Borromean windows of AAAAB and its parts, in Gaussian wells

Particles move in the three-dimensional continuum at zero total momentum, with H = Σkᵢpᵢ² + gΣxᵢⱼ v(rᵢⱼ), p = −i∇ and v(r) = −exp(−r²). Here k = ħ²/2m is 1/3 for A and 1 for B, and x is 0 for AA and 1 for AB. Like particles are bosons. For AAB, AAAB and AAAAB, numbered as written, bound the critical g above which H has negative spectrum. Which can be bound while none of their parts is?

Bounds are rounded outwards (lower ones down, upper ones up), which can only narrow a proved window. The table's ratios come from the printed bounds, and are also rounded outwards.

Counting nodes at zero energy shows that p² + gv first binds at g₀ ∈ [2.684, 2.6841]. So a pair binds at g₀(kᵢ + kⱼ)/x, which is in [3.578, 3.579] for AB.
If the kinetic energy T is at least Σaᵢⱼpᵢⱼ², with each pᵢⱼ conjugate to rᵢⱼ, then H ≥ 0 for g ≤ g₀ min(a/x). The naive shares (kᵢ + kⱼ)/(number of bodies − 1) drop each pair's overall motion, and Hall and Post's (kᵢ + kⱼ)(mᵢ + mⱼ)/Σm do not. Better still, take a simplex with squared edges Dᵢⱼ, put (Dⱼₗ − Dᵢₗ)/2Dᵢⱼ of each spectator's pₗ into pᵢⱼ, match T whenever pᵢ = −pⱼ and the rest vanish, and tune D until a is nearly proportional to x. Shares and their equations are exact rationals, used unrounded, and decimals of a/x are rounded down. In the other direction, a trial state has negative energy above g = ⟨T⟩/⟨−Σxv⟩.

AAB. For AB, the naive a/x = 2/3 gives 1.789, and Hall and Post's 16/21 gives 2.044. Edges D₁₂ = 23 and D₁₃ = 21 give p₁₂ = (p₁ − p₂)/2 and p₁₃ = (p₁ − p₃)/2 − (1/21)p₂. Matching needs
a₁₂ + 0.5998 a₁₃ ≈ 0.6667
(1/4) a₁₂ + 1.2046 a₁₃ ≈ 1.333
so T ≈ 0.003225 p₁₂² + 1.106 (p₁₃² + p₂₃²). Now a/x ≥ 1.106, and nothing binds up to 2.968. A Gaussian with ⟨r²⟩ ≈ (3.29, 3.00) has ⟨T⟩ ≤ 1.662 and ⟨Σxv⟩ ≤ −0.3849, so its energy is negative from g = 4.319.

AAAB. For AB, the naive a/x = 4/9 gives 1.192, and Hall and Post's 8/15 gives 1.431. Edges D₁₂ = 29 and D₁₄ = 25 give p₁₂ = (p₁ − p₂)/2 and p₁₄ = (p₁ − p₄)/2 − (2/25)(p₂ + p₃). Matching needs
(3/2) a₁₂ + 0.6728 a₁₄ ≈ 0.6667
(1/2) a₁₂ + 1.3528 a₁₄ ≈ 1.333
so T ≈ 0.002836 (p₁₂² + p₁₃² + p₂₃²) + 0.9846 (p₁₄² + p₂₄² + p₃₄²). Now a/x ≥ 0.9845, and nothing binds up to 2.642. A Gaussian with ⟨r²⟩ ≈ (3.49, 3.00) has ⟨T⟩ ≤ 2.221 and ⟨Σxv⟩ ≤ −0.5773, so its energy is negative from g = 3.848.

AAAAB. For AB, the naive a/x = 1/3 gives 0.894, and Hall and Post's 16/39 gives 1.101. Edges D₁₂ = 23 and D₁₅ = 19 give p₁₂ = (p₁ − p₂)/2 and p₁₅ = (p₁ − p₅)/2 − (2/19)(p₂ + p₃ + p₄). Matching needs
2 a₁₂ + 0.7327 a₁₅ ≈ 0.6667
(3/4) a₁₂ + 1.4675 a₁₅ ≈ 1.333
so T ≈ 0.0005806 (p₁₂² + p₁₃² + p₁₄² + p₂₃² + p₂₄² + p₃₄²) + 0.9083 (p₁₅² + p₂₅² + p₃₅² + p₄₅²). Now a/x ≥ 0.9083, and nothing binds up to 2.437. A Gaussian with ⟨r²⟩ ≈ (3.63, 3.00) has ⟨T⟩ ≤ 2.728 and ⟨Σxv⟩ ≤ −0.7698, so its energy is negative from g = 3.544.

Sums of correlated Gaussians (their number and time in brackets) give upper bounds. The last column is the critical g relative to the g at which one of the cluster's pairs first binds, so it is at most 1.
cluster | critical g ≥ | ≤, small basis | ≤, large basis | ratio
AAB | 2.968 | 3.382 (8, 0.1 s) | 3.370 (32, 1.0 s) | [0.829, 0.942]
AAAB | 2.642 | 3.164 (6, 0.2 s) | 3.149 (28, 3.1 s) | [0.738, 0.881]
AAAAB | 2.437 | 2.980 (6, 0.9 s) | 2.971 (28, 28 s) | [0.680, 0.831]
AAB is bound with no bound part for 3.370 < g ≤ 3.578. AAAB has negative spectrum before any pair does, but AAB is only excluded up to 2.968, so which of them binds first is undecided. AAAAB has negative spectrum before any pair does, but AAAB is only excluded up to 2.642, so which of them binds first is undecided.